The occupation of 2π in iminoborane from density matrices under an energy cap

Iminoborane, HBNH, is linear, in the order H–B–N–H′ along z. It has B–H = 1.18 Å, B–N = 1.24 Å and N–H′ = 1.00 Å. Ĥ is the Coulomb Hamiltonian of 8 electrons (6 more are frozen) in 9 orbitals: 4σ² 5σ² 1π⁴ of Hartree–Fock (RHF) in cc-pVDZ, and the 5 virtual combinations closest to the STO-3G space. Its rounded integrals define a finite-basis problem, not the continuum one. Energies are in mEh, with totals counted from E(RHF) = −80.300 Eh. The Fock levels are 4σ −730 (57% on N), 5σ −606, 1π −421 (72% on N), 2π 336 (73% on B), 6σ 464 (40% on B), 7σ 627 (39% on H′) and 8σ 1262 (53% on B). Percentages are uncertified weights of orbitals on atoms and, below, of vectors in excitations i → a of the RHF determinant (only the largest are listed).

ψ is the lowest of 1436 ¹A₁ states (in C₂v), and A is the occupation of 2π, the number of electrons in that shell. Operators are projected on these states. Enclose ⟨A⟩ in ψ by semidefinite programs over the 570 elements of the one- and two-electron density matrices, given the electron number N, the spin S and an upper bound U on the energy. Bounds are rounded outwards. Widths are taken from the printed bounds; other table entries, intermediate steps and diagnostics use unrounded values.

The one-electron matrix of A has the rounded eigenvalues 0 (×7), 1 (×2). Filling the unrounded ones from either end with 4 pairs gives A₋ = 0 ≤ A ≤ A₊ = 4. Every state has ⟨O†O⟩ ≥ 0 for O ~ aa (D), a†a† (Q) and a†a (G), and ⟨O†O + OO†⟩ ≥ 0 for aaa (T1) and a†aa (T2). For O ~ a†a that keep its spin and spatial symmetry, the eigenstate ψ also obeys 12 Brillouin equations ⟨[Ĥ, O]⟩ = 0 (B) and, being the lowest, stability, ⟨[O†, [Ĥ, O]]⟩ ≥ 0 (St). So ⟨A⟩ lies between the extremes of A over all density matrices that pass these tests and have ⟨Ĥ⟩ ≤ U; no gap is needed. With U = −93.38, from full CI, verified dual solutions give these intervals, whose widths are in units of 0.0875, the distance from RHF's 0 to the uncertified true 0.0875:
conditions | largest block | seconds | energy ≥ | ⟨A⟩ | width
D and occupations ≤ 2 | 21 | 0.67 | −2645 | [A₋, A₊] | 46
DQ | 21 | 1.0 | −1042 | [A₋, 3.02] | 35
DQG | 33 | 2.5 | −110 | [0.02, 0.24] | 2.5
DQG + B | 33 | 2.4 | −110 | [0.02, 0.24] | 2.5
DQG + T1 + T2 | 245 | 110 | −93.81 | [0.074, 0.106] | 0.37
DQG + T1 + T2 + B | 245 | 100 | −93.81 | [0.074, 0.106] | 0.37

B removes under 3% of the DQG width. It cannot raise the energy bound, since the relaxed set is closed under orbital rotations. T1 and T2 take the distance from that bound to U from 16.62 to 0.43, for which a square-root law predicts a width of 0.22×√(0.43/16.62) ≈ 0.035; it is 0.032. Keeping occupations between 0 and 2, DQG + B gives [0.01, 0.32] without D, [0.02, 0.27] without Q and [0.00, 2.99] without G.

On states of this N and S, with the squares O†O sorted by O's spin, the DQG certificates read, with rounded multipliers, A − 0.02 ⪰ 0.00148(U − Ĥ) + squares, whose mean in ψ includes 62% from singlet G, 16% from triplet G and 10% from triplet D; and 0.24 − A ⪰ 0.00499(U − Ĥ) + squares, whose mean in ψ includes 58% from singlet G, 18% from triplet G and 11% from singlet D. DQG's extreme one-electron density matrices (uncertified) differ most in:
element | of A | at the minimum | in ψ | at the maximum
2π (one orbital) | 1 | 0.013 | 0.044 | 0.116
1π (one orbital) | 0 | 1.983 | 1.957 | 1.883
1π–2π | 0 | 0.013 | 0.034 | 0.046
5σ–8σ | 0 | 0.009 | 0.013 | 0.026
The minimum has |⟨[Ĥ, O]⟩| = 18 for the rotation of 1π into 2π, and a violated doublet T2 condition, led by a†(6σ) a(7σ) a(4σ). The maximum has |⟨[Ĥ, O]⟩| = 18 for the rotation of 1π into 2π, and a violated doublet T2 condition, led by a†(2π) a(2π) a(1π).

Looser caps give these intervals, beside the extremes over genuine states under the same cap:
cap U | all ¹A₁ states (uncertified) | DQG | DQG + B | DQG + B + St
none | – | [A₋, A₊] | [A₋, A₊] | [A₋, A₊]
0 (RHF) | [0.00, 0.48] | [A₋, 0.57] | [A₋, 0.57] | [A₋, 0.57]
−87.1 (CISD) | [0.04, 0.16] | [0.01, 0.27] | [0.01, 0.27] | [0.01, 0.27]
−93.38 (full CI) | [0.0855, 0.0894] | [0.02, 0.24] | [0.02, 0.24] | [0.02, 0.24]